Ising model on the kagome bilayer, with J₁, J₁′, J₂, J₃, J₄′ and h

The infinite kagome bilayer consists of the integer points (x, y, z) with z = 0 or 1, and x and y not both even, with metric R² = x² + xy + y² + z². Each site has a spin σ = ±1, and H = Σ J σᵢσⱼ − Σ h σᵢ, counting each pair once, with couplings labelled by symmetry class.

class | R² | example | pairs per site
1 | 1 | (1,0,0) to (0,1,0), Δz = 0 | 2
1′ | 1 | (1,0,0) to (1,0,1), Δz = ±1 | 1/2
2 | 2 | (0,1,0) to (1,0,1) | 2
3 | 3 | (−1,0,0) to (0,1,0) | 2
4′ | 4 | (0,1,0) to (2,1,0), a site at its midpoint | 2

Bound the ground-state energy per site, E₀, for (J₁, J₁′, J₂, J₃, J₄′, h) = (−6, 3, −3, 2, 6, 7), (−10, −4, 8, 6, 1, 34), (6, 1, −4, 3, 3, 25) and (3, 2, −2, 2, 2, 22).

With spatial averages M = ⟨σ⟩ and C = ⟨σᵢσⱼ⟩, the energy per site is E = 2J₁C₁ + (1/2)J₁′C₁′ + 2J₂C₂ + 2J₃C₃ + 2J₄′C₄′ − hM. An inequality that holds in every state of a small cluster can be averaged over all the cluster's symmetry images. That makes it a linear constraint on these moments in any configuration, periodic or not. Below, a, b, c, … are the values on a cluster's sites, in order, and brackets give the classes of their pairs. Each step adds a constraint that the last optimum violates, and minimizes E again. The steps were picked from a wider search, with the final certificate known.

For (−6, 3, −3, 2, 6, 7), E = −7M − 12C₁ + (3/2)C₁′ − 6C₂ + 4C₃ + 12C₄′. Term by term, E ≥ −85/2 at the moments (M, C₁, C₁′, C₂, C₃, C₄′) = (1, 1, −1, 1, −1, −1).
On the pair a (0,1,0), b (2,1,0) [in class 4′], L₁ = ⟨(1−a)(1−b)⟩ = 1 − 2M + C₄′ ≥ 0. It was −2 at the last optimum; now linear programming gives E ≥ −71/2 at (0, 1, −1, 1, −1, −1).
On the straight row a (0,1,0), b (1,1,0), c (2,1,0) [ab, bc in class 1; ac in 4′], ⟨(a−b+c)²⟩ = 3 − 4C₁ + 2C₄′ ≥ 1, as the sum is odd, so L₂ = 1 − 2C₁ + C₄′ ≥ 0. It was −2; now E ≥ −47/2 at (0, 0, −1, 1, −1, −1).
On (0,1,0), (2,1,0), (1,1,1) [ac, bc in 2; ab in 4′], (a+b−c)² ≥ 1 gives L₃ = 1 − 2C₂ + C₄′ ≥ 0. It was −2; now E ≥ −37/2 at (1, 1, −1, 1, −1, 1).
On (1,0,0), (1,0,1) [in class 1′], L₄ = ⟨(1−a)(1−b)⟩ = 1 − 2M + C₁′ ≥ 0. It was −2; now E ≥ −35/2 at (0, 0, −1, 0, −1, −1).
On (1,−1,0), (−1,0,0), (0,1,0) [all pairs in class 3], (a+b+c)² ≥ 1 gives L₅ = 1 + 3C₃ ≥ 0. It was −2; now E ≥ −89/6 at (0, 0, −1, 0, −1/3, −1).
On (1,0,0), (0,1,0), (2,1,0) [ab in 1; ac in 3; bc in 4′], (a+b+c)² ≥ 1 gives L₆ = 1 + C₁ + C₃ + C₄′ ≥ 0. It was −1/3; now E ≥ −263/18 at (1/9, 1/9, −7/9, 1/9, −1/3, −7/9).
On the rectangle a (1,0,0), b (0,1,0), c (2,1,0), d (1,2,0) [ab, cd in 1; ac, bd in 3; ad, bc in 4′], ⟨(a+b+c+d−1)²⟩ = 5 − 8M + 4C₁ + 4C₃ + 4C₄′ ≥ 1, so L₇ = 1 − 2M + C₁ + C₃ + C₄′ ≥ 0. It was −2/9; now E ≥ −85/6 at (1/3, 1/3, −1/3, 1/3, −1/3, −1/3).
On a (1,−1,0), b (1,0,0), c (0,1,0), d (1,1,0), e (1,0,1) [ab, bc, bd, cd in 1; be in 1′; ae, ce, de in 2; ac in 3; ad in 4′], ⟨(a−b+c+d−e)²⟩ = 5 − 4C₁ + 2C₁′ − 6C₂ + 2C₃ + 2C₄′ ≥ 1, so L₈ = 2 − 2C₁ + C₁′ − 3C₂ + C₃ + C₄′ ≥ 0. It was −2/3; now E ≥ −27/2 at (0, 0, −1, 0, 0, −1).
The certificate is E + 27/2 = (3/2)L₁ + (23/4)L₂ + (3/4)L₃ + (1/2)L₆ + 2L₇ + (3/2)L₈, in which no term is negative. From above, a search of periodic cells suggests σ = −1 only at (1,0,0), (3,0,0), (0,1,0), (3,1,0), (0,3,0), (1,3,0), (1,1,1), (2,1,1), (1,2,1), (3,2,1), (2,3,1), (3,3,1), with periods (4,0,0), (0,4,0) (24-site cell). Per cell 24 of 48, 12 of 12, 24 of 48, 24 of 48 and 48 of 48 pairs are antiparallel, which matches the optimum, so E₀ = −27/2.
Relative to the ordering energy (a uniformly random configuration’s energy minus this one’s), 27/2, the gap went 215%, 163%, 74%, 37%, 30%, 9.9%, 8.2%, 4.9%, 0, and dropping one constraint reopens it to 72% (L₂), 7.4% (L₃), 3.3% (L₇) or 4.9% (L₈). Dropping just L₁ or L₆ costs nothing. For general couplings the multipliers are (2J₁ + 3J₁′ + 2J₂ − 6J₃ + 4J₄′)/2 on L₁, (4J₃ − 4J₁ − 3J₁′)/4 on L₂, (−3J₁′ − 4J₂)/4 on L₃, (2J₁ + 2J₁′ + 2J₂ − 2J₃ + 4J₄′ − h)/2 on L₆, (6J₃ + h − 2J₁ − 3J₁′ − 2J₂ − 4J₄′)/2 on L₇ and J₁′/2 on L₈. Varying h alone, the proof holds for 3 ≤ h ≤ 8.

For (−10, −4, 8, 6, 1, 34), E = −34M − 20C₁ − 2C₁′ + 16C₂ + 12C₃ + 2C₄′. With L₁ to L₈, E ≥ −74 at (1, 1, 1, −1, −1/3, 1).
On (0,1,0), (1,0,1) [in class 2], L₉ = ⟨(1−a)(1−b)⟩ = 1 − 2M + C₂ ≥ 0. It was −2; now E ≥ −374/9 at (7/9, 1, 1, 5/9, −1/3, 1).
On (1,0,0), (−1,1,0), (0,1,0) [ac, bc in 1; ab in 3], (a+b−c)² ≥ 1 gives L₁₀ = 1 − 2C₁ + C₃ ≥ 0. It was −4/3; now E ≥ −30 at (1/3, 1/3, 1, −1/3, −1/3, −1/3).
On (1,0,0), (0,1,0), (1,0,1) [ab in 1; ac in 1′; bc in 2], (b+c−a)² ≥ 1 gives L₁₁ = 1 − C₁ − C₁′ + C₂ ≥ 0. It was −2/3; now E ≥ −88/3 at (2/3, 1/3, 1, 1/3, −1/3, 1/3).
On (−1,0,0), (0,1,0) [in class 3], L₁₂ = ⟨(1−a)(1−b)⟩ = 1 − 2M + C₃ ≥ 0. It was −2/3; now E ≥ −86/3 at (1/3, 1/3, 1/3, −1/3, −1/3, −1/3).
On the tetrahedron a (1,−1,0), b (1,0,0), c (0,1,0), d (1,0,1) [ab, bc in 1; bd in 1′; ad, cd in 2; ac in 3], ⟨(a−b+c+d−1)²⟩ = 5 − 4M − 4C₁ − 2C₁′ + 4C₂ + 2C₃ ≥ 1, so L₁₃ = 2 − 2M − 2C₁ − C₁′ + 2C₂ + C₃ ≥ 0. It was −2/3; now E ≥ −82/3 at (1/3, 1/3, −1/3, −1/3, −1/3, −1/3).
On the tetrahedron a (1,0,0), b (0,1,0), c (2,1,0), d (1,1,1) [ab in 1; ad, bd, cd in 2; ac in 3; bc in 4′], ⟨(a+b+c+d−1)²⟩ = 5 − 8M + 2C₁ + 6C₂ + 2C₃ + 2C₄′ ≥ 1, so L₁₄ = 2 − 4M + C₁ + 3C₂ + C₃ + C₄′ ≥ 0. It was −2/3; now E ≥ −190/7 at (3/7, 3/7, −1/7, −1/7, −1/7, −1/7).
On a (1,0,0), b (0,1,0), c (2,1,0), d (1,2,0), e (1,1,1) [ab, cd in 1; ae, be, ce, de in 2; ac, bd in 3; ad, bc in 4′], ⟨(a+b+c+d+e−2)²⟩ = 9 − 20M + 4C₁ + 8C₂ + 4C₃ + 4C₄′ ≥ 1, so L₁₅ = 2 − 5M + C₁ + 2C₂ + C₃ + C₄′ ≥ 0. It was −2/7; now E ≥ −27 at (1/2, 1/2, 0, 0, 0, 0).
The certificate is E + 27 = (3/2)L₂ + (11/2)L₄ + (5/4)L₁₀ + (11/4)L₁₂ + (15/2)L₁₃ + (1/2)L₁₅. Take σ = −1 only at (1,0,0), (0,1,0), (1,1,0), (3,0,1), (0,3,1), (3,3,1), with periods (4,0,0), (0,4,0) (24-site cell). Per cell 12 of 48, 6 of 12, 24 of 48, 24 of 48 and 24 of 48 pairs are antiparallel, which matches the optimum, so E₀ = −27.
Relative to the ordering energy, 27, the gap went 174%, 54%, 11%, 8.6%, 6.2%, 1.2%, 0.53%, 0, and dropping one constraint reopens it to 1.2% (L₁₀), 6.2% (L₁₂), 3.7% (L₁₃) or 0.53% (L₁₅). Dropping just L₂ or L₄ costs nothing. As C₁′ = −(1/2)L₂ + (1/2)L₄ + (5/4)L₁₀ − (5/4)L₁₂ − (1/2)L₁₃ + (1/2)L₁₅, any configuration within ε of E₀ has −(5/11)ε ≤ C₁′ ≤ ε.

For (6, 1, −4, 3, 3, 25), E = −25M + 12C₁ + (1/2)C₁′ − 8C₂ + 6C₃ + 6C₄′. With L₁ to L₁₅, E ≥ −65/2 at (1, −1, 1, 1, 1, 1).
On (1,0,0), (0,1,0) [in class 1], L₁₆ = ⟨(1−a)(1−b)⟩ = 1 − 2M + C₁ ≥ 0. It was −2; now E ≥ −107/6 at (1/3, −1/3, −1/3, 2/3, −1/3, 1/3).
On (1,0,0), (0,1,0), (1,1,1) [ab in 1; ac, bc in 2], (a+b−c)² ≥ 1 gives L₁₇ = 1 + C₁ − 2C₂ ≥ 0. It was −2/3; now E ≥ −33/2 at (1/2, 0, 0, 1/2, 0, 0).
On the sites of L₁₅, ⟨(a+b+c+d−e−2)²⟩ = 9 − 12M + 4C₁ − 8C₂ + 4C₃ + 4C₄′ ≥ 1, so L₁₈ = 2 − 3M + C₁ − 2C₂ + C₃ + C₄′ ≥ 0. It was −1/2; now E ≥ −91/6 at (1/3, −1/3, −1/3, 1/3, −1/3, 1/3).
On a (1,0,0), b (0,1,0), c (1,1,0), d (2,1,0), e (1,2,0) [ab, ac, bc, cd, ce, de in 1; ad, be in 3; ae, bd in 4′], ⟨(a+b+c+d+e−2)²⟩ = 9 − 20M + 12C₁ + 4C₃ + 4C₄′ ≥ 1, so L₁₉ = 2 − 5M + 3C₁ + C₃ + C₄′ ≥ 0. It was −2/3; now E ≥ −27/2 at (1/2, 0, 0, 1/2, 0, 1/2).
The certificate is E + 27/2 = (1/2)L₄ + (1/2)L₁₆ + (1/2)L₁₇ + (7/2)L₁₈ + (5/2)L₁₉. Take σ = −1 only at (3,0,0), (0,1,0), (1,3,0), (1,0,1), (3,1,1), (0,3,1), with periods (4,0,0), (0,4,0) (24-site cell). Per cell 24 of 48, 6 of 12, 12 of 48, 12 of 48 and 24 of 48 pairs are antiparallel, and the moments are (1/2, 0, 0, 1/2, 1/2, 0), so E₀ = −27/2.
Relative to the ordering energy, 27/2, the gap went 141%, 32%, 22%, 12%, 0, and dropping one constraint reopens it to 3.7% (L₄), 1.5% (L₁₆), 7.4% (L₁₇), 10% (L₁₈) or 12% (L₁₉). The simpler choice of σ = −1 only at (0,1,0), (1,4,0), (1,0,1), (1,3,1), with periods (2,0,0), (−2,6,0) (18-site cell) has moments (5/9, 1/9, 1/9, 1/3, 1/9, 1/3), so the certificate's nonzero terms are L₁₇ = 4/9 and L₁₈ = 2/9, and it lies (1/2)·(4/9) + (7/2)·(2/9) = 1 above the lower bound.

For (3, 2, −2, 2, 2, 22), E = −22M + 6C₁ + C₁′ − 4C₂ + 4C₃ + 4C₄′. With L₁ to L₁₉, E ≥ −59/5 at (3/5, 1/5, 1/5, 2/5, 1/5, 1/5).
On a cluster of 15 sites, optimized weights (not listed), checked on all 2¹⁵ states, give L₂₀ = 109 − 246M + 93C₁ + 42C₃ + 42C₄′ ≥ 0. It was −16/5; now E ≥ −317/27 at (17/27, 7/27, 7/27, 4/9, 7/27, 7/27).
The certificate is E + 317/27 = (11/9)L₁ + L₄ + (11/9)L₁₂ + (41/18)L₁₆ + 2L₁₈ + (1/54)L₂₀. Take σ = −1 only at (0,1,0), (3,1,0), (−1,4,0), (1,4,0), (3,4,0), (0,−1,1), (3,−1,1), (1,1,1), (3,2,1), (−1,3,1), with periods (6,0,0), (0,6,0) (54-site cell). Per cell 40 of 108, 10 of 27, 30 of 108, 40 of 108 and 40 of 108 pairs are antiparallel, which matches the optimum, so E₀ = −317/27.
Relative to the ordering energy, 317/27, the gap went 0.50%, 0, and dropping one constraint reopens it to 2.8% (L₁), 7.9% (L₄), 2.8% (L₁₂), 4.5% (L₁₆), 6.3% (L₁₈) or 0.50% (L₂₀). The simpler choice of σ = −1 only at (1,1,0), (3,3,0), (0,1,1), (0,3,1), with periods (4,0,0), (0,4,0) (24-site cell) has moments (2/3, 1/3, 1/3, 1/2, 1/3, 1/3), so the certificate's nonzero term is L₂₀ = 4, and it lies (1/54)·4 = 2/27 above the lower bound.

The searches whose results were kept took 2 s.